Raising a lower bound with many small moment matrices: 7 electrons in 5 orbitals of Cl···H···SiH₃ with H1 2.57 Å from Cl and 1.47 Å from Si

The reacting complex Cl···H···SiH₃, with H1 2.57 Å from Cl and 1.47 Å from Si, in a straight line. Its heavy atoms lie along y. We keep 7 electrons in 5 atom-centred combinations of ROHF/cc-pVDZ orbitals of the doublet, and freeze the other 28. They are 1 = s(H1), 2 = sp(Si→H1), 3 = px(Cl), 4 = pz(Cl), 5 = py(Cl).

Let a_p and b_p remove an up and a down electron from orbital p, and E_pq = a_p†a_q + b_p†b_q. Then H = Σ h_pq E_pq + ½ Σ (pq|rs) (E_pq E_rs − δ_qr E_ps) is defined by these rounded integrals, with h_pq = h_qp and (pq|rs) = (qp|rs) = (rs|pq). Any others are set to zero. That can drop small repulsion integrals. With that and the rounding, this H is only a model of the active space. Energies are in millihartree.
h11 = −1965, h22 = −1380, h33 = −2755, h44 = −2755, h55 = −2803, h12 = −354, h15 = −19, h25 = −9
(11|11) = 779, (11|22) = 390, (11|33) = 200, (11|44) = 200, (11|55) = 220, (22|22) = 455, (22|33) = 141, (22|44) = 141, (22|55) = 147, (33|33) = 531, (33|44) = 472, (33|55) = 478, (44|44) = 531, (44|55) = 478, (55|55) = 545
(12|12) = 16, (15|15) = 2, (34|34) = 29, (35|35) = 30, (45|45) = 30
(11|12) = 24, (11|15) = −2, (11|25) = −2, (22|12) = 25, (22|15) = −2, (22|25) = −3, (33|12) = 5, (33|15) = −6, (33|25) = 3, (44|12) = 5, (44|15) = −6, (44|25) = 3, (55|12) = 5, (55|15) = −6, (55|25) = 4

E₀ is the lowest energy of this finite-basis H for 7 electrons with total spin 1/2. ⟨H⟩ is linear in the moments γ_pq = ⟨E_pq⟩ and Γ(pq|rs) = ⟨E_pq E_rs⟩ − δ_qr γ_ps, the spin-free one- and two-electron reduced density matrices (RDMs). As H is real, we can take the state to be real, with γ_pq = γ_qp and Γ(pq|rs) = Γ(rs|pq) = Γ(qp|sr). Minimizing ⟨H⟩ over all values of the moments that meet a chosen set of necessary conditions is a semidefinite program, and gives a lower bound (the variational 2-RDM method, or bootstrap).

Our operators are the excitations E_pq, the triplet excitations M_pq = √6 b_p†a_q, the singlet pairs S_pq = b_q a_p + b_p a_q, the triplet pairs T_pq = √6 a_q a_p, the hole pairs S† and T†, and c_p = √2 a_p and c†. The square roots only clear fractions. Averaging a state over all directions of its spin leaves γ and Γ unchanged, so we always do so, for trial states too. Then γ and Γ determine the averages of our operators' products. Normal ordering gives
⟨E_pq†E_rs⟩ = δ_pr γ_qs + Γ(qp|rs)
⟨M_pq†M_rs⟩ = 3δ_pr γ_qs − Γ(qp|rs) − 2Γ(qs|rp)
⟨S_pq†S_rs⟩ = Γ(pr|qs) + Γ(ps|qr)
For holes, add 2δ_pq w_rs + 2δ_rs w_pq − δ_ps w_rq − δ_rq w_ps to each Γ(pq|rs), where w = δ − γ.

The N-representability conditions that we impose are:
- Sum rules, two for the number of electrons and one for the total spin: Σ γ_pp = 7, Σ_r Γ(pq|rr) = 6γ_pq and Σ Γ(pq|qp) = −12.
- Box bounds: 0 ≤ γ_pp ≤ 2, 0 ≤ Γ(pp|qq) ≤ 4, and any other γ is within ±1 and Γ within ±2.
- ⟨A†A⟩ ≥ 0 for each single operator A above.
- The square O†O has ⟨O†O⟩ ≥ 0 for every real combination O of the operators in a chosen basis, so that their moment matrix ⟨A†B⟩ is positive semidefinite. It has a block for each type of operator, and the constant 1 counts as type E. Complete blocks give the P (S, T), Q (S†, T†) and G (E, M) conditions.

This H is small enough to diagonalize, so we do that first. To make a trial state, we take the main kets of the exact lowest state, and optimize and round their amplitudes. This trial state, which we don't normalize, gives an upper bound. In its kets, pq creates the singlet pair a_p†b_q† + a_q†b_p†, pp creates a_p†b_p†, and a lone p creates a_p†.
ψ = 200|12 33 44 5⟩ + 199|11 33 44 5⟩ + 142|22 33 44 5⟩ − 28|33 44 55 1⟩ − 24|33 44 55 2⟩ − 11|11 33 44 2⟩ + 9|22 33 44 1⟩ − 3|15 33 44 2⟩
Its energy is U ≈ −10806.416, and its correlation energy, counted from the determinant of its most occupied natural orbitals, is 9.9. The orbitals hold 1.13, 0.86, 2.00, 2.00 and 1.01 electrons. By the gap we mean U minus the lower bound, and by a gain or loss a rise or fall of the lower bound. We also solve with complete blocks beforehand, and use that bound and E₀ to judge our progress and decide when to stop.

We start with these operators in the basis:
Complete blocks: T, T†
The bound is then −11285.

Small matrices are cheaper than large ones, so instead of enlarging that basis we now choose small sets of operators of one type, and require each set's own moment matrix to be positive semidefinite. Sets may overlap. A step can start a new set, extend one, or merge two, and its cost is the number of new entries below the diagonal. At each step we look for moves that would rule out the current minimizer, and shortlist them by cheap estimates that use ψ. We try each candidate by solving again, and keep the one that gains most for its cost. Those that we show or work through are picked afterwards: the best of each sort of move, and a random sample of the others. Choices are made before rounding, and ties or very near ties are broken arbitrarily. Gains, losses and computed bounds follow from the rounded gaps, so a very small gain or loss shows as zero. Moments, matrix entries, weights and other diagnostics are each rounded from unrounded values, so they can disagree in the last digits, or show as zero when small. Numbers are computed in floating point unless they are called proved. Proved bounds are rounded outwards, and the windows between them come from the printed numbers, as do percentages. By the minimizer we mean the optimal moments, taken near their analytic centre if they aren't unique.

Steps 1 to 16, showing only what we keep:
step | gap | choice | cost | gain
1 | 479 | start {S33†, S55†} | 1 | 60
2 | 419 | start {S44†, S55†} | 1 | 60
3 | 359 | merge {S33†, S55†} and {S44†, S55†} | 1 | 58
4 | 301 | start {S11†, S22†} | 1 | 32
5 | 269.0 | start {M15, M25} | 1 | 29.8
6 | 239.2 | start {S22†, S25†} | 1 | 23.5
7 | 215.7 | start {E15, E25} | 1 | 21.3
8 | 194.4 | start {M11, M52} | 1 | 18.1
9 | 176.3 | start {S11†, S15†} | 1 | 16.9
10 | 159.4 | start {S12†, S25†} | 1 | 14.2
11 | 145.2 | merge {S22†, S25†} and {S12†, S25†} | 1 | 5.8
12 | 139.4 | start {S11†, S12†} | 1 | 45.5
13 | 93.9 | start {M11, M21} | 1 | 36.3
14 | 57.6 | start {S11, S12, S22} | 3 | 30.7
15 | 26.85 | start {S25†, S55†} | 1 | 4.15
16 | 22.70 | add M12 to {M11, M52} | 2 | 8.12

The dual solution is a certificate: it writes ⟨H⟩ as the bound plus nonnegative terms, such as weighted squares. A term's slack is its value in ψ, so the slacks add up to the gap and show where the bound, or ψ, falls short. In a tight certificate, an operator's square can therefore have a large weight only if the operator nearly annihilates ψ. A certificate's split into squares isn't unique, so squares that we quote in different places can come from different splits.

Step 17. The gap is 14.58. We try 19 candidates, and show 8.
Slack in each block or other part of the certificate, leaving out any that rounds to zero: box bounds 4.0, M 0.7, S 0.3, S† 5.9, T 1.8, T† 1.9.
Terms with most slack, taking at most one from each block: 2.0(2 + Γ(15|15)) has 4.0; the square of S22† + 0.84 S12† − 0.26 S25† with weight 26 has 2.9; the square of T12† + 0.19 T15† − 0.11 T25† with weight 51 has 1.7.
The minimizer has Γ(15|15) = −2 (0.00 in ψ; coefficient 2 in ⟨H⟩, counting every term with this moment), γ11 = 1.12, γ55 = 1.13, Γ(11|11) = 0.53 and Γ(55|55) = 0.27. For O = S55† + 0.9 S11†,
⟨O†O⟩ = [4 − 4γ55 + 2Γ(55|55)] + 0.81[4 − 4γ11 + 2Γ(11|11)] + 3.6Γ(15|15) = 0.02 + 0.47 − 7.20 = −6.71, against 0.49 in ψ.
candidate | a violated O | ⟨O†O⟩ | in ψ | cost | gain
merge {S11†, S22†} and {S25†, S55†} | S55† + 0.9 S11† + 0.001 S25† | −6.7 | 0.49 | 4 | 3.99
merge {S11†, S15†} and {S11†, S12†} | S11† + 0.9 S15† + 0.7 S12† | −1.1 | 0.26 | 1 | 2.34
add S12† to {S11†, S22†} | S12† + 0.7 S11† + 0.6 S22† | −0.034 | 0.0093 | 2 | 1.87
add S55† to {S11†, S22†} | S55† + 0.9 S11† | −6.7 | 0.49 | 2 | 3.99
add S11† to {S25†, S55†} | S55† + 0.9 S11† | −6.7 | 0.49 | 2 | 3.99
start {E15, E51} | E15 + E51 | −2.5 | 1.0 | 1 | 2.48
start {S11, S55} | S55 + 0.9 S11 | −5.8 | 1.0 | 1 | 3.23
start {S11†, S55†} | S55† + 0.9 S11† | −6.7 | 0.49 | 1 | 3.99
We start {S11†, S55†}.

Step 18. The gap is 10.59. We try 23 candidates, and show 8.
Terms with most slack: the square of S22† + 0.84 S12† − 0.26 S25† with weight 26 has 2.9; the square of T12† + 0.19 T15† − 0.11 T25† with weight 51 has 1.7; the square of S15† + 0.97 S11† with weight 2.1 has 1.7.
The minimizer has Γ(11|12) = 0.546 (0.563 in ψ; coefficient 48 in ⟨H⟩) and Γ(12|12) = 0.375 (0.396 in ψ; coefficient 16 in ⟨H⟩). For A = S12†, B = S11† and C = S22†,
⟨A†A⟩ = 2 − γ11 − γ22 + Γ(11|22) + Γ(12|21) = 1.157
⟨A†B⟩ = −2γ12 + 2Γ(11|12) = −0.816, ⟨B†B⟩ = 4 − 4γ11 + 2Γ(11|11) = 0.576
⟨A†C⟩ = −2γ12 + 2Γ(12|22) = −1.133, ⟨B†C⟩ = 2Γ(12|12) = 0.749, ⟨C†C⟩ = 4 − 4γ22 + 2Γ(22|22) = 1.11
So O = A + 0.7B + 0.6C has ⟨O†O⟩ = −0.034, against 0.0093 in ψ.
candidate | a violated O | ⟨O†O⟩ | in ψ | cost | gain
merge {S11†, S22†} and {S11†, S15†} | S11† + 0.7 S15† − 0.6 S22† | −0.44 | 0.11 | 1 | 0.00
merge {S11†, S15†} and {S11†, S12†} | S11† + 0.9 S15† + 0.7 S12† | −1.1 | 0.26 | 1 | 2.35
add M11 to {M15, M25} | M15 + 0.8 M25 − 0.6 M11 | −0.86 | 0.71 | 2 | 1.01
add M55 to {M11, M12, M52} | M12 − 0.7 M11 − 0.1 M52 − 0.1 M55 | −0.020 | 0.044 | 3 | 0.28
add S12† to {S11†, S15†} | S11† + 0.9 S15† + 0.7 S12† | −1.1 | 0.26 | 2 | 2.35
add S22† to {S11†, S12†} | S12† + 0.7 S11† + 0.6 S22† | −0.034 | 0.0093 | 2 | 1.87
start {M41, M45} | M41 + 0.7 M45 | −0.29 | 0 | 1 | 0.00
start {S22, S25} | S25 − 0.8 S22 | −0.39 | 0.74 | 1 | 0.53
We merge {S11†, S15†} and {S11†, S12†}.

Step 19. The gap is 8.24. We try 25 candidates, and show 8.
Slack by part: E 0.2, M 1.1, S 0.5, S† 2.4, T 1.9, T† 2.1.
The minimizer has Γ(25|52) = −0.78 (−0.44 in ψ; coefficient 0 in ⟨H⟩), γ11 = 1.12, γ12 = 0.95, γ22 = 0.85, Γ(15|51) = −0.38 and Γ(15|52) = −0.55. For O = E52 − 0.5 E51,
⟨O†O⟩ = [γ22 + Γ(25|52)] + 0.25[γ11 + Γ(15|51)] − [γ12 + Γ(15|52)] = 0.070 + 0.185 − 0.400 = −0.145, against 0.079 in ψ.
candidate | a violated O | ⟨O†O⟩ | in ψ | cost | gain
merge {S11†, S22†} and {S11†, S12†, S15†} | S12† − 0.8 S15† + 0.8 S22† | −0.72 | 0.23 | 2 | 1.42
add M11 to {M15, M25} | M15 + M25 + 0.2 M11 | −0.067 | 0.19 | 2 | 0.04
add M25 to {M11, M21} | M11 + 0.9 M21 + 0.5 M25 | −0.52 | 0.48 | 2 | 0.06
add S12† to {S11†, S22†} | S12† + 0.7 S11† + 0.6 S22† | −0.040 | 0.0093 | 2 | 1.42
start {E51, E52} | E52 − 0.5 E51 | −0.15 | 0.079 | 1 | 0.30
start {M31, M32} | M31 − 0.6 M32 | −0.19 | 0 | 1 | 0.00
start {M41, M42} | M41 − 0.6 M42 | −0.19 | 0 | 1 | 0.00
start {S11, S12, S15} | S12 − 0.9 S11 − 0.7 S15 | −0.63 | 0.33 | 3 | 0.19
We merge {S11†, S22†} and {S11†, S12†, S15†}.

Step 20. The gap is 6.82. We try 25 candidates, and show 7.
Terms with most slack: the square of M12 − 0.79 M11 − 0.33 M52 with weight 10 has 1.6; the square of S22† + 0.95 S12† − 0.13 S25† with weight 23 has 1.0; the square of T12† + 0.43 T15† + 0.09 T25† with weight 20 has 0.8.
The off-diagonal moments that lower the minimizer's energy most, relative to ψ, are Γ(35|53) = −1.12 (−1.01 in ψ; coefficient 30 in ⟨H⟩), Γ(45|54) = −1.12 (−1.01 in ψ; coefficient 30 in ⟨H⟩) and γ15 = 0.18 (0.10 in ψ; coefficient −38 in ⟨H⟩).
The minimizer has Γ(12|51) = 0.31 (0.08 in ψ; coefficient 0 in ⟨H⟩) and Γ(22|55) = 1.27 (0.86 in ψ). For A = M11, B = M22 and C = M52,
⟨A†A⟩ = 3γ11 − 3Γ(11|11) = 1.79
⟨A†B⟩ = −Γ(11|22) − 2Γ(12|21) = −1.71, ⟨B†B⟩ = 3γ22 − 3Γ(22|22) = 1.79
⟨A†C⟩ = −Γ(11|25) − 2Γ(12|51) = −0.67, ⟨B†C⟩ = −3Γ(22|25) = −0.15, ⟨C†C⟩ = 3γ22 − 2Γ(22|55) − Γ(25|52) = 0.81
So O = A + 0.9B + 0.8C has ⟨O†O⟩ = −0.61, against 0.58 in ψ.
candidate | a violated O | ⟨O†O⟩ | in ψ | cost | gain
add E22 to {E15, E25} | E25 + 0.8 E15 − 0.1 E22 | −0.021 | 0.064 | 2 | 0.11
add M11 to {M15, M25} | M15 + M25 + 0.1 M11 | −0.029 | 0.15 | 2 | 0.03
add S15 to {S11, S12, S22} | S22 − 0.7 S12 + 0.6 S15 | −0.45 | 0.18 | 3 | 2.51
add S15† to {S12†, S22†, S25†} | S12† − 0.9 S15† + 0.8 S22† − 0.7 S25† | −0.11 | 0.059 | 3 | 0.10
start {M11, M22, M52} | M11 + 0.9 M22 + 0.8 M52 | −0.61 | 0.58 | 3 | 1.11
start {M41, M42} | M41 − 0.6 M42 | −0.21 | 0 | 1 | 0.00
start {S13†, S23†, S35†} | S23† + 0.8 S35† + 0.5 S13† | −0.34 | 0 | 3 | 0.00
We add S15 to {S11, S12, S22}.

Step 21. The gap is 4.31. We try 25 candidates, and show 6.
Terms with most slack: the square of S22† + 0.93 S12† − 0.27 S25† with weight 11 has 1.1; the square of M12 − 0.71 M11 − 0.17 M52 with weight 19 has 0.9.
Off the diagonal, the energy is lowered most by Γ(35|53) = −1.08 (−1.01 in ψ; coefficient 30 in ⟨H⟩), Γ(45|54) = −1.08 (−1.01 in ψ; coefficient 30 in ⟨H⟩), γ15 = 0.14 (0.10 in ψ; coefficient −38 in ⟨H⟩) and Γ(15|33) = 0.29 (0.20 in ψ; coefficient −12 in ⟨H⟩).
The minimizer has Γ(22|25) = 0.16 (0.01 in ψ; coefficient −6 in ⟨H⟩) and γ15 = 0.14 (0.10 in ψ; coefficient −38 in ⟨H⟩). For A = M21, B = M22 and C = M25,
⟨A†A⟩ = 3γ11 − 2Γ(11|22) − Γ(12|21) = 1.67
⟨A†B⟩ = 3γ12 − 3Γ(12|22) = 1.69, ⟨B†B⟩ = 3γ22 − 3Γ(22|22) = 1.74
⟨A†C⟩ = 3γ15 − Γ(12|25) − 2Γ(15|22) = 0.44, ⟨B†C⟩ = 3γ25 − 3Γ(22|25) = −0.44, ⟨C†C⟩ = 3γ55 − 2Γ(22|55) − Γ(25|52) = 1.92
So O = A − B − 0.4C has ⟨O†O⟩ = −0.37, against 0.21 in ψ.
candidate | a violated O | ⟨O†O⟩ | in ψ | cost | gain
merge {S12†, S22†, S25†} and {S11†, S12†, S15†, S22†} | S11† + S25† + 0.8 S15† − 0.8 S22† | −0.55 | 0.17 | 2 | 0.99
add E11 to {E15, E25} | E25 + 0.8 E15 − 0.1 E11 | −0.016 | 0.066 | 2 | 0.08
add M21 to {M11, M12, M52} | M11 − 0.8 M12 + 0.5 M21 + 0.24 M52 | −0.016 | 0.051 | 3 | 0.39
add M22 to {M11, M12, M52} | M11 + M22 + 0.6 M52 | −0.40 | 0.27 | 3 | 1.91
add S15† to {S12†, S22†, S25†} | S22† − 0.9 S25† + 0.8 S12† − 0.8 S15† | −0.25 | 0.12 | 3 | 0.99
start {M21, M22, M25} | M21 − M22 − 0.4 M25 | −0.37 | 0.21 | 3 | 1.87
We add M22 to {M11, M12, M52}.

Step 22. The gap is 2.395. We try 21 candidates, and show 7.
Terms with most slack: the square of T12† − 0.78 T15† − 0.65 T25† with weight 7.7 has 0.5; the square of E25 + 0.82 E15 with weight 5.2 has 0.36.
Off the diagonal, the energy is lowered most by Γ(35|53) = −1.08 (−1.01 in ψ; coefficient 30 in ⟨H⟩), Γ(45|54) = −1.08 (−1.01 in ψ; coefficient 30 in ⟨H⟩), Γ(12|33) = 1.83 (1.94 in ψ; coefficient 10 in ⟨H⟩) and Γ(12|44) = 1.83 (1.94 in ψ; coefficient 10 in ⟨H⟩).
The minimizer has Γ(12|44) = 1.832 (1.94 in ψ; coefficient 10 in ⟨H⟩), γ11 = 1.129, γ12 = 0.962, γ22 = 0.86, Γ(11|44) = 2.247, Γ(14|41) = −1.11, Γ(14|42) = −0.99, Γ(22|44) = 1.59 and Γ(24|42) = −0.80. For O = M41 − 0.6 M42,
⟨O†O⟩ = [3γ11 − 2Γ(11|44) − Γ(14|41)] + 0.36[3γ22 − 2Γ(22|44) − Γ(24|42)] − 1.2[3γ12 − 2Γ(12|44) − Γ(14|42)] = 0.003 + 0.072 − 0.254 = −0.179, against 0 in ψ.
candidate | a violated O | ⟨O†O⟩ | in ψ | cost | gain
merge {S12†, S22†, S25†} and {S11†, S12†, S15†, S22†} | S11† + 0.7 S12† + 0.7 S25† + 0.6 S15† | −0.12 | 0.048 | 2 | 0.043
add the constant to {E15, E25} | E25 + 0.8 E15 − 0.1 | −0.011 | 0.060 | 2 | 0.067
add M12 to {M15, M25} | M15 + 0.92 M25 + 0.06 M12 | −0.0032 | 0.10 | 2 | 0.005
add M55 to {M11, M12, M22, M52} | M22 + 0.79 M11 + 0.3 M12 + 0.23 M52 − 0.02 M55 | −0.00054 | 0.012 | 4 | 0.010
start {E51, E52} | E52 − 0.6 E51 | −0.060 | 0.047 | 1 | 0.181
start {M41, M42} | M41 − 0.6 M42 | −0.18 | 0 | 1 | 0.000
start {S15, S25} | S25 − 0.8 S15 | −0.044 | 0.014 | 1 | 0.077
We start {E51, E52}.

Step 23. The gap is 2.214. We try 22 candidates, and show 5.
Slack by part: E 0.29, M 0.24, S 0.18, S† 0.50, T 0.60, T† 0.40.
The minimizer has Γ(12|44) = 1.841 (1.94 in ψ; coefficient 10 in ⟨H⟩), γ44 = 1.924 (2.00 in ψ), γ11 = 1.129, γ22 = 0.866, Γ(11|22) = 0.582, Γ(12|12) = 0.387, Γ(12|21) = 0.571, Γ(14|42) = −0.982 and Γ(44|44) = 1.849. For O = M12 + 0.7 M21 − 0.7 M44,
⟨O†O⟩ = [3γ22 − 2Γ(11|22) − Γ(12|21)] + 0.49[3γ11 − 2Γ(11|22) − Γ(12|21)] + 0.49[3γ44 − 3Γ(44|44)] − 4.2Γ(12|12) + 2.38[Γ(12|44) + 2Γ(14|42)] = 0.863 + 0.809 + 0.110 − 1.625 − 0.293 = −0.136, against 0.024 in ψ.
candidate | a violated O | ⟨O†O⟩ | in ψ | cost | gain
merge {M11, M21} and {M11, M12, M22, M52} | M11 + 0.76 M22 + 0.23 M21 + 0.23 M52 − 0.01 M12 | −0.0014 | 0.012 | 3 | 0.025
merge {S12†, S22†, S25†} and {S11†, S12†, S15†, S22†} | S11† + 0.8 S15† + 0.8 S25† + 0.7 S12† | −0.17 | 0.030 | 2 | 0.009
add the constant to {E15, E25} | E25 + 0.9 E15 − 0.1 | −0.012 | 0.038 | 2 | 0.029
start {E12, E22, E55} | E55 − 0.8 E22 − 0.6 E12 | −0.093 | 0.11 | 3 | 0.354
start {M12, M21, M44} | M12 + 0.7 M21 − 0.7 M44 | −0.14 | 0.024 | 3 | 0.000
We start {E12, E22, E55}.

Step 24. The gap is 1.860. We try 26 candidates, and show 8.
candidate | a violated O | ⟨O†O⟩ | in ψ | cost | gain
merge {M11, M21} and {M11, M12, M22, M52} | M11 + 0.86 M22 + 0.24 M52 + 0.22 M21 + 0.1 M12 | −0.0011 | 0.011 | 3 | 0.022
add E22 to {E15, E25} | E25 + 0.8 E15 − 0.1 E22 | −0.0084 | 0.064 | 2 | 0.051
add the constant to {E51, E52} | E52 − 0.6 E51 + 0.06 | −0.0034 | 0.047 | 2 | 0.005
add E11 to {E51, E52} | E52 − 0.6 E51 + 0.04 E11 | −0.0021 | 0.046 | 2 | 0.003
add the constant to {E12, E22, E55} | E22 − 0.9 E55 + 0.8 E12 − 0.7 | −0.027 | 0.052 | 3 | 0.135
add E21 to {E12, E22, E55} | E22 − 0.7 E55 + 0.4 E12 − 0.4 E21 | −0.041 | 0.039 | 3 | 0.337
add S25† to {S11†, S12†, S15†, S22†} | S11† + 0.9 S25† + 0.8 S15† + 0.7 S12† | −0.22 | 0.058 | 4 | 0.002
start {M21, M22, M25} | M21 − M22 − 0.2 M25 | −0.017 | 0.038 | 3 | 0.150
We add E21 to {E12, E22, E55}.

Step 25. The gap is 1.523. We try 24 candidates, and show 9.
Off the diagonal, the energy is lowered most by γ15 = 0.130 (0.099 in ψ; coefficient −38 in ⟨H⟩), Γ(15|33) = 0.25 (0.20 in ψ; coefficient −12 in ⟨H⟩) and Γ(15|44) = 0.25 (0.20 in ψ; coefficient −12 in ⟨H⟩).
The minimizer has Γ(25|52) = −0.60 (−0.44 in ψ; coefficient 0 in ⟨H⟩) and Γ(15|52) = −0.53 (−0.49 in ψ; coefficient 0 in ⟨H⟩). For A = E25, B = E15 and C = E12,
⟨A†A⟩ = γ55 + Γ(25|52) = 0.439
⟨A†B⟩ = Γ(15|52) = −0.5305, ⟨B†B⟩ = γ55 + Γ(15|51) = 0.641
⟨A†C⟩ = Γ(12|52) = 0.012, ⟨B†C⟩ = γ25 + Γ(12|51) = 0.132, ⟨C†C⟩ = γ22 + Γ(12|21) = 1.43
So O = A + 0.8B − 0.1C has ⟨O†O⟩ = −0.0088, against 0.066 in ψ.
candidate | a violated O | ⟨O†O⟩ | in ψ | cost | gain
merge {M15, M25} and {M11, M21} | M15 − M21 − 0.9 M11 + 0.8 M25 | −0.36 | 0.13 | 4 | 0.000
merge {M11, M21} and {M11, M12, M22, M52} | M11 + 0.88 M22 + 0.23 M52 + 0.16 M21 + 0.06 M12 | −0.00072 | 0.011 | 3 | 0.011
merge {S12†, S22†, S25†} and {S11†, S12†, S15†, S22†} | S11† + S25† + 0.8 S15† + 0.7 S12† | −0.25 | 0.10 | 2 | 0.000
add E12 to {E15, E25} | E25 + 0.8 E15 − 0.1 E12 | −0.0088 | 0.066 | 2 | 0.028
add E44 to {E12, E21, E22, E55} | E22 − 0.6 E55 + 0.44 E12 − 0.39 E21 − 0.15 E44 | −0.0028 | 0.013 | 4 | 0.007
add M51 to {M11, M12, M22, M52} | M12 − 0.9 M51 + 0.9 M52 + 0.7 M22 | −0.27 | 0.11 | 4 | 0.302
add M55 to {M11, M12, M22, M52} | M12 − 0.7 M11 − 0.1 M55 | −0.0066 | 0.029 | 4 | 0.041
start {M21, M22, M25} | M21 − M22 − 0.2 M25 | −0.028 | 0.038 | 3 | 0.213
start {M41, M42} | M41 − 0.8 M42 | −0.042 | 0 | 1 | 0.000
We add M51 to {M11, M12, M22, M52}.

Step 26. The gap is 1.221. We try 26 candidates, and show 9.
Slack by part: E 0.52, M 0.06, S 0.03, S† 0.33, T 0.21, T† 0.07.
candidate | a violated O | ⟨O†O⟩ | in ψ | cost | gain
merge {M11, M21} and {M11, M12, M22, M51, M52} | M21 + 0.7 M51 − 0.63 M22 − 0.6 M52 + 0.5 M12 | −0.027 | 0.046 | 4 | 0.071
merge {S12†, S22†, S25†} and {S11†, S12†, S15†, S22†} | S11† + 0.7 S12† − 0.7 S25† − 0.5 S15† | −0.012 | 0.018 | 2 | 0.003
add E21 to {E15, E25} | E25 + 0.9 E15 − 0.1 E21 | −0.012 | 0.043 | 2 | 0.023
add E22 to {E15, E25} | E25 + 0.9 E15 − 0.1 E22 | −0.012 | 0.042 | 2 | 0.022
add the constant to {E51, E52} | E52 − 0.63 E51 + 0.05 | −0.0027 | 0.039 | 2 | 0.019
add E11 to {E12, E21, E22, E55} | E22 + 0.9 E12 − 0.63 E55 − 0.54 E11 − 0.44 E21 | −0.022 | 0.015 | 4 | 0.122
start {S15, S25, S55} | S25 − 0.8 S15 + 0.8 S55 | −0.13 | 0.050 | 3 | 0.001
start {S13†, S23†} | S23† + 0.9 S13† | −0.055 | 0 | 1 | 0.000
start {S23†, S35†} | S23† − S35† | −0.057 | 0 | 1 | 0.000
We add E11 to {E12, E21, E22, E55}.

Step 27. The gap is 1.099. We try 26 candidates, and show 7.
Terms with most slack: the square of E52 − 0.64 E51 with weight 6.3 has 0.23; the square of E25 + 0.87 E15 with weight 3.3 has 0.19; the square of S55† + 0.04 S25† with weight 13 has 0.14.
Off the diagonal, the energy is lowered most by γ15 = 0.126 (0.099 in ψ; coefficient −38 in ⟨H⟩), Γ(15|33) = 0.24 (0.20 in ψ; coefficient −12 in ⟨H⟩), Γ(15|44) = 0.24 (0.20 in ψ; coefficient −12 in ⟨H⟩) and Γ(15|55) = 0.11 (0.07 in ψ; coefficient −12 in ⟨H⟩).
The minimizer has Γ(25|52) = −0.57 (−0.44 in ψ; coefficient 0 in ⟨H⟩) and Γ(15|52) = −0.512 (−0.489 in ψ; coefficient 0 in ⟨H⟩). For A = E25, B = E15 and C = E22,
⟨A†A⟩ = γ55 + Γ(25|52) = 0.445
⟨A†B⟩ = Γ(15|52) = −0.5125, ⟨B†B⟩ = γ55 + Γ(15|51) = 0.590
⟨A†C⟩ = γ25 + Γ(22|25) = 0.046, ⟨B†C⟩ = Γ(15|22) = 0.082, ⟨C†C⟩ = γ22 + Γ(22|22) = 1.14
So O = A + 0.9B − 0.1C has ⟨O†O⟩ = −0.012, against 0.042 in ψ.
candidate | a violated O | ⟨O†O⟩ | in ψ | cost | gain
merge {M11, M21} and {M11, M12, M22, M51, M52} | M21 − 0.8 M22 + 0.6 M51 − 0.6 M52 + 0.3 M12 | −0.026 | 0.025 | 4 | 0.066
merge {S25†, S55†} and {S11†, S55†} | S55† + 0.03 S11† + 0.03 S25† | −0.00038 | 0.011 | 1 | 0.007
add the constant to {E15, E25} | E25 + 0.9 E15 − 0.1 | −0.018 | 0.038 | 2 | 0.061
add E21 to {E15, E25} | E25 + 0.9 E15 − 0.1 E21 | −0.011 | 0.043 | 2 | 0.038
add E22 to {E15, E25} | E25 + 0.9 E15 − 0.1 E22 | −0.012 | 0.042 | 2 | 0.039
add E22 to {E51, E52} | E52 − 0.64 E51 + 0.03 E22 | −0.0010 | 0.036 | 2 | 0.007
start {S15, S25} | S25 − 0.7 S15 | −0.017 | 0.024 | 1 | 0.024
We add the constant to {E15, E25}.

Step 28. The gap is 1.038. We try 24 candidates, and show 9.
candidate | a violated O | ⟨O†O⟩ | in ψ | cost | gain
merge {M11, M21} and {M11, M12, M22, M51, M52} | M21 − 0.7 M22 + 0.6 M51 − 0.56 M52 + 0.34 M12 | −0.021 | 0.030 | 4 | 0.055
merge {S12†, S22†, S25†} and {S11†, S12†, S15†, S22†} | S11† − 0.7 S22† − 0.14 S25† + 0.11 S15† | −0.00060 | 0.00021 | 2 | 0.003
add E22 to {E51, E52} | E52 − 0.65 E51 + 0.03 E22 | −0.0011 | 0.034 | 2 | 0.007
add S25 to {S11, S12, S15, S22} | S25 − 0.6 S11 + 0.6 S12 − 0.6 S15 | −0.050 | 0.037 | 4 | 0.116
add S25† to {S11†, S55†} | S55† + 0.03 S11† + 0.03 S25† | −0.00036 | 0.011 | 2 | 0.007
add S25† to {S11†, S12†, S15†, S22†} | S11† − 0.7 S22† − 0.14 S25† + 0.11 S15† | −0.00060 | 0.00021 | 4 | 0.003
start {S15, S25} | S25 − 0.7 S15 | −0.018 | 0.024 | 1 | 0.024
start {S15, S25, S55} | S25 − 0.9 S15 + 0.9 S55 | −0.20 | 0.033 | 3 | 0.024
start {S14†, S24†} | S14† + S24† | −0.057 | 0 | 1 | 0.000
We add S25 to {S11, S12, S15, S22}.

Step 29. The gap is 0.922. We try 24 candidates, and show 7.
The minimizer has Γ(23|35) = −0.011 (−0.035 in ψ; coefficient 0 in ⟨H⟩) and γ55 = 1.032 (1.008 in ψ). For A = S23† and B = S35†,
⟨A†A⟩ = 2 − γ22 − γ33 + Γ(22|33) + Γ(23|32) = 0
⟨A†B⟩ = −γ25 + Γ(23|35) + Γ(25|33) = 0.032, ⟨B†B⟩ = 2 − γ33 − γ55 + Γ(33|55) + Γ(35|53) = 0
So O = A − B has ⟨O†O⟩ = −0.064, against 0 in ψ.
candidate | a violated O | ⟨O†O⟩ | in ψ | cost | gain
merge {M11, M21} and {M11, M12, M22, M51, M52} | M21 + 0.8 M51 + 0.74 M11 − 0.7 M52 − 0.6 M22 − 0.5 M12 | −0.016 | 0.051 | 4 | 0.036
add E21 to {E51, E52} | E52 − 0.63 E51 + 0.03 E21 | −0.0015 | 0.038 | 2 | 0.005
add the constant to {E11, E12, E21, E22, E55} | E11 − 0.53 E12 + 0.4 E55 + 0.3 E21 − 1.32 | −0.0028 | 0.00086 | 5 | 0.048
start {M32, M35} | M32 + 0.9 M35 | −0.034 | 0 | 1 | 0.000
start {S13†, S35†} | S35† + 0.9 S13† | −0.030 | 0 | 1 | 0.000
start {S23†, S35†} | S23† − S35† | −0.064 | 0 | 1 | 0.000
start {S24†, S45†} | S24† − S45† | −0.064 | 0 | 1 | 0.000
We add the constant to {E11, E12, E21, E22, E55}.

Step 30. The gap is 0.874. We try 26 candidates, and show 8.
Slack by part: E 0.17, M 0.07, S 0.14, S† 0.37, T 0.07, T† 0.05.
candidate | a violated O | ⟨O†O⟩ | in ψ | cost | gain
merge {M11, M21} and {M11, M12, M22, M51, M52} | M21 + 0.8 M11 + 0.8 M51 − 0.7 M52 − 0.6 M12 − 0.6 M22 | −0.016 | 0.051 | 4 | 0.049
add the constant to {E51, E52} | E52 − 0.65 E51 + 0.05 | −0.0026 | 0.034 | 2 | 0.004
add E21 to {E51, E52} | E52 − 0.65 E51 + 0.03 E21 | −0.0015 | 0.034 | 2 | 0.002
add E22 to {E51, E52} | E52 − 0.65 E51 + 0.04 E22 | −0.0018 | 0.034 | 2 | 0.003
add M21 to {M11, M12, M22, M51, M52} | M11 + M21 + 0.67 M51 − 0.5 M52 | −0.0082 | 0.028 | 5 | 0.049
start {E31, E32} | E31 + 0.9 E32 | −0.011 | 0 | 1 | 0.000
start {M32, M35} | M32 + 0.9 M35 | −0.053 | 0 | 1 | 0.000
start {S24†, S45†} | S24† − S45† | −0.064 | 0 | 1 | 0.000
We merge {M11, M21} and {M11, M12, M22, M51, M52}.

Steps 31 to 33, showing only what we keep:
step | gap | choice | cost | gain
31 | 0.825 | add M55 to {M11, M12, M21, M22, M51, M52} | 6 | 0.138
32 | 0.687 | start {S15†, S55†} | 1 | 0.075
33 | 0.612 | start {S15, S25, S55} | 3 | 0.184

We stop here to keep the program small. We end with 13 sets and 69 entries, for which the bound is −10806.844 and the gap is 0.428:
set | loss if removed
E51, E52 | 0.000
1, E15, E25 | 0.007
1, E11, E12, E21, E22, E55 | 1.378
M15, M25 | 0.000
M11, M12, M21, M22, M51, M52, M55 | 0.406
S11, S12, S15, S22, S25 | 2.153
S15, S25, S55 | 0.184
S33†, S44†, S55† | 178.0
S12†, S22†, S25† | 0.000
S25†, S55† | 0.110
S11†, S55† | 3.96
S11†, S12†, S15†, S22† | 2.57
S15†, S55† | 0.249
Merging all the sets of each type would take 124 entries and leave a gap of 0.098.

Completing every block, which gives all of P, Q and G, would leave a gap of 0.054. Adding the T1 and T2 conditions as well, ⟨O†O + OO†⟩ ≥ 0 for every cubic O, would leave 0.007.

The sum-of-squares certificate for the conditions that we chose, rounded to rational numbers and verified in exact arithmetic, proves E₀ ≥ −10806.845. These are some of its main squares:
weight | operator | slack
111 | S12† + 0.69 S11† + 0.52 S22† + … | 0.076
99 | S12 − 0.71 S11 − 0.44 S22 + 0.04 S25 + … | 0.017
68 | S22 − 0.72 S11 + 0.06 S15 + 0.04 S25 | 0.004
38 | S11† − 0.7 S22† + 0.24 S15† | 0.008
20 | E11 − 0.61 E12 + 0.41 E21 − 1.07 + … | 0.005
13 | M12 + 0.68 M22 − 0.62 M11 − 0.6 M21 + … | 0.107
The operator S12† + 0.9 S22† puts an electron into the bonding combination of s(H1) and sp(Si→H1), φ1 + 0.9φ2 (where φ_p is orbital p), which already holds 1.97 electrons. So its square averages to only 0.024 in ψ, against 1.1 for S12† alone.
The operator S12 − 0.9 S11 takes an electron from the antibonding combination of sp(Si→H1) and s(H1), φ2 − 0.9φ1, which holds only 0.017 electrons. So its square averages to only 0.016 in ψ, against 1.1 for S12 alone.
To see why S22 and S11 go together, note that S22|22 33 44 5⟩ = S11|11 33 44 5⟩. These kets have amplitudes 142 and 199 in ψ, so they cancel in S22 − 0.71 S11. Its square averages to 0.0040 in ψ, against 0.57 for S22 alone.

With the trial state, we have proved −10806.845 ≤ E₀ ≤ −10806.416, a window of 0.429, or 4.3% of ψ's correlation energy. Our earlier diagonalization gave E₀ ≈ −10806.423, so the lower bound is off by 0.422 and the upper by 0.007.